Stability against breakup of p p p̄ p̄ μ⁻

Five point charges move in continuous three-dimensional space, with H = Σ pᵢ²/2mᵢ + Σᵢ<ⱼ qᵢqⱼ/rᵢⱼ and ħ = 1. Particles 1 to 5 are p, p, p̄, p̄, μ⁻, with charges +1, +1, −1, −1, −1 and masses 8.88, 8.88, 8.88, 8.88, 1 in muon masses, so that energies are in muonic hartree. Only Coulomb forces act, and nothing decays. E is the bottom of the spectrum, at zero total momentum, with identical particles symmetric in space. Labels such as 13 name groups of particles. Is there a bound state, and by how much?

All bounds are rounded outwards (lower ones down, upper ones up). Percentages come from the printed numbers and, except the first trial function's, are rounded down.

By the HVZ theorem the continuum starts at the lowest breakup into two fragments. A trial energy proves binding only against lower bounds on those. A fragment with no attraction counts as 0, and a pair with attraction −g/r and ν = 1/mᵢ + 1/mⱼ has −g²/(2ν). Triples are bounded below by a verified local energy (Barta) or by their pairs, and quadruples by a splitting into triples or by H₂'s clamped-nuclei curve. Upper bounds come from Gaussians or from their own breakups. Rounded outwards:
13 (p p̄), 14, 23, 24: g = 1, ν = 1/8.88 + 1/8.88, energy −2.22
15 (p μ⁻), 25: g = 1, ν = 1/8.88 + 1, energy [−0.449393, −0.449392]
123 (p p p̄), 124: [−2.339060, −2.326596], at least 4.8% below its pair 13
125 (p p μ⁻): [−0.495895, −0.494384], at least 10% below its pair 15
134 (p p̄ p̄), 234: [−2.339060, −2.326596], at least 4.8% below its pair 13
135 (p p̄ μ⁻), 145, 235, 245: [−2.223040, −2.220000], not shown to be below its pair 13
1234 (p p p̄ p̄): [−5.061814, −4.582093]
1235 (p p p̄ μ⁻), 1245: [−3.098021, −2.780883]
1345 (p p̄ p̄ μ⁻), 2345: [−2.497476, −2.326596]

The breakups, up to symmetry, are:
fragments | their charges | energy
1234 + 5 | 0, −1 | [−5.061814, −4.582093]
135 + 24 | −1, 0 | [−4.443040, −4.440000]
1235 + 4 | 0, −1 | [−3.098021, −2.780883]
134 + 25 | −1, 0 | [−2.788453, −2.775988]
123 + 45 | +1, −2 | [−2.339060, −2.326596]
1345 + 2 | −2, +1 | [−2.497476, −2.326596]
125 + 34 | +1, −2 | [−0.495895, −0.494384]
345 + 12 | −3, +2 | 0
The lowest is 1234 + 5.

A first trial function is exp(−Σ aᵢⱼrᵢⱼ²), with a₁₃ = a₁₄ = a₂₃ = a₂₄ = 2.4, a₁₅ = a₂₅ = 0.0015 and the rest zero. Its kinetic energy is (3/2)Σaν ≈ (3/2)(4 × 2.4 × 0.2252 + 2 × 0.0015 × 1.113) ≈ 3.25. Each ⟨1/r⟩ is √(8/(πΩ)), where Ω is the pair's resistance in a network of conductances aᵢⱼ: Ω₁₂ = 0.4165, Ω₁₃ = Ω₁₄ = Ω₂₃ = Ω₂₄ = 0.3125, Ω₁₅ = Ω₂₅ = 333.4, Ω₃₄ = 0.4167, Ω₃₅ = Ω₄₅ = 333.5. The potential energy is 2.473 − 4 × 2.855 − 2 × 0.08740 + 2.472 + 2 × 0.08738 ≈ −6.48. The total, about −3.23, is 36% short of −5.061814.

Sums of such Gaussians, symmetrized and with every aᵢⱼ locally optimized as a random search adds terms, under a growing cap on their widths, give in ball arithmetic the upper bounds U. Margins are relative, and rounded down.
Gaussians | U | margin below −5.061814 | below −4.582093 (no proof) | seconds
1 | −4.0492 | −20.1% | −11.7% | 0.08
4 | −4.4520 | −12.1% | −2.84% | 0.5
12 | −4.5644 | −9.83% | −0.387% | 1.3
35 | −4.580148 | −9.52% | −0.0425% | 2.9
100 | −4.581882 | −9.49% | −0.00461% | 8.7
300 | −4.582036 | −9.48% | −0.00125% | 41

The best U stays 5.7×10⁻⁵ above the fragments' upper bound, with ⟨r₃₅⟩ = 120 in the last trial state. So no binding is found, though these bounds don't exclude it. A separate splitting of H into triples gives E ≥ −5.543, so the binding energy is at most 0.961.